One qubit and two modes with longitudinal and transverse coupling

With Pauli matrices X, Y, Z and untruncated oscillators a and b, in units of a's quantum,
H = 1.5Z + a†a + 1.5b†b + Z(a + a†) + 0.4X(b + b†).
Bound the ground energy E from below, by sums of squares and by constraints on the ground state's moments.

Bounds are rounded outwards (lower ones down, upper ones up). Gaps and percentages come from the printed numbers, unless stated otherwise.

H is real and commutes with Z(−1)^(b†b). A Ritz state with up to 12 quanta gives E ≤ −2.52015890, which is S ≈ 1.02 below the uncoupled level at −1.500. Dropping the squares A†A with A = Z + a and 1.5A†A with A = (4/15)X + b leaves −83/75 + 1.5Z, so E ≥ −2.6067, a gap of 0.085 S.

Any other squares A†A may be dropped too, if what remains acts on the qubit alone. Letting A combine a, a†, b, b† and qubit operators of the same symmetry gives −2.5366, closing 81% of that gap. Further terms in A, the best pair first, with the runners-up in brackets:
iYb and iYb†: −2.5236, 96% closed (in their place, the pair with iYa would reach about −2.5236 and that with Xb −2.5238).
Za and Za†: −2.52027, 99.9% closed (in their place, the pair with Xb would reach about −2.52299 and that with Xa −2.52312).

Pruned and rounded, such a certificate is H = R + Σ Qᵢⱼvᵢ†vⱼ, with Q positive semidefinite and given by its lower triangle:
v = (1, Z, a, a†, Za, iYb, iYb†),
Q = [0.742; 0.75, 1.768; 0.003, 0.978, 0.977; 0.008, 0.015, 0, 0.004; 0.007, −0.011, 0, 0, 0.019; 0.086, 0.244, 0, 0.069, 0, 1.484; 0.086, 0.156, 0.069, 0, 0, 0, 0.016].
Expanding reproduces H's terms with oscillators, here up to adjoints:
Za: 0.007 + 0.978 + 0.015 = 1
Xb: 0.244 + 0.156 = 0.4
a†a: 0.977 + 0.004 + 0.019 = 1
b†b: 1.484 + 0.016 = 1.5
a: 0.003 + 0.008 − 0.011 = 0
iYb: 0.086 − 0.086 = 0
iYab: −0.069 + 0.069 = 0
What remains is R = −2.53, so E ≥ −2.53. This short version closes 89% of the first gap.

Allowing every A that is linear in the oscillators is the same as minimizing ⟨H⟩ over moments of degree 2 with all ⟨A†A⟩ ≥ 0, and gives −2.520196. An eigenstate also has ⟨[H, O]⟩ = 0, which that optimum violates. For example, with shares from unrounded bounds:
[H, Xb] = −0.4 − 1.5Xb + 3iYb + 2i(Yab + Ya†b) has the mean 0.0010. Imposed alone, it closes under 1% of what is left.
[H, iYb] = −0.4Z + 3Xb − 1.5iYb + 2(Xab + Xa†b) − 0.8(Zb² + Zb†b) has the mean −9.8e-4. Imposed alone, it closes under 1% of what is left.
A ground state has ⟨O†[H, O]⟩ ≥ 0 as well, since O cannot lower its energy. The cases that limit the fourth moments are
O = a²: ⟨2Za†²a + 2a†²a²⟩ ≤ 0.
O = ab: ⟨0.4Xa†b†a + Za†b†b + 2.5a†b†ab⟩ ≤ 0.
O = b²: ⟨0.8Xb†²b + 3b†²b²⟩ ≤ 0.

In the table O runs over the products whose commutator fits the degree, and ⟨Oᵢ†[H, Oⱼ]⟩ is a positive matrix.
constraints | moments | lower bound | gap/S | time
degree 2: squares | 17 | −2.520196 | 3.6e-5 | 10 ms
and [H, O] | 17 | −2.520195 | 3.5e-5 | 10 ms
and O†[H, O] | 17 | −2.520195 | 3.5e-5 | 20 ms
degree 4: squares alone | 75 | −2.520196 | 3.6e-5 | 40 ms
and O†[H, O] for O = a², ab, b² | 75 | −2.5201602 | 1.3e-6 | 40 ms
and [H, O] | 75 | −2.52015961 | 7.0e-7 | 50 ms
and O†[H, O] | 75 | −2.52015891* | 9.8e-9 | 70 ms
*Proved, but the solver was too inaccurate to tell whether these constraints give more.
Squares of degree 4 alone gain nothing, as their quartic terms cannot cancel. The solver's residuals are bounded with the ground state's ‖aᵏψ‖ ≤ 1 and ‖bᵏψ‖ ≤ (4/15)ᵏ, which follow from taking those powers for O. Maximizing ⟨H⟩ under the last row's constraints gives E ≤ −2.5201587 with no trial state.

With ⟨H⟩ held below the Ritz bound, the sixth row encloses these moments of the equal mixture of ground states:
moment | first row's optimum (uncertified) | proved
⟨Z⟩ | −0.995 | [−0.9947, −0.9946]
⟨Za⟩ | −0.991 | [−0.9906, −0.9905]
⟨Xb⟩ | −0.051 | [−0.0511, −0.0510]
⟨a²⟩ | 0.991 | [0.9905, 0.9906]
⟨a†a⟩ | 0.989 | [0.9894, 0.9895]
⟨b†b⟩ | 0.003 | [0.0028, 0.0029]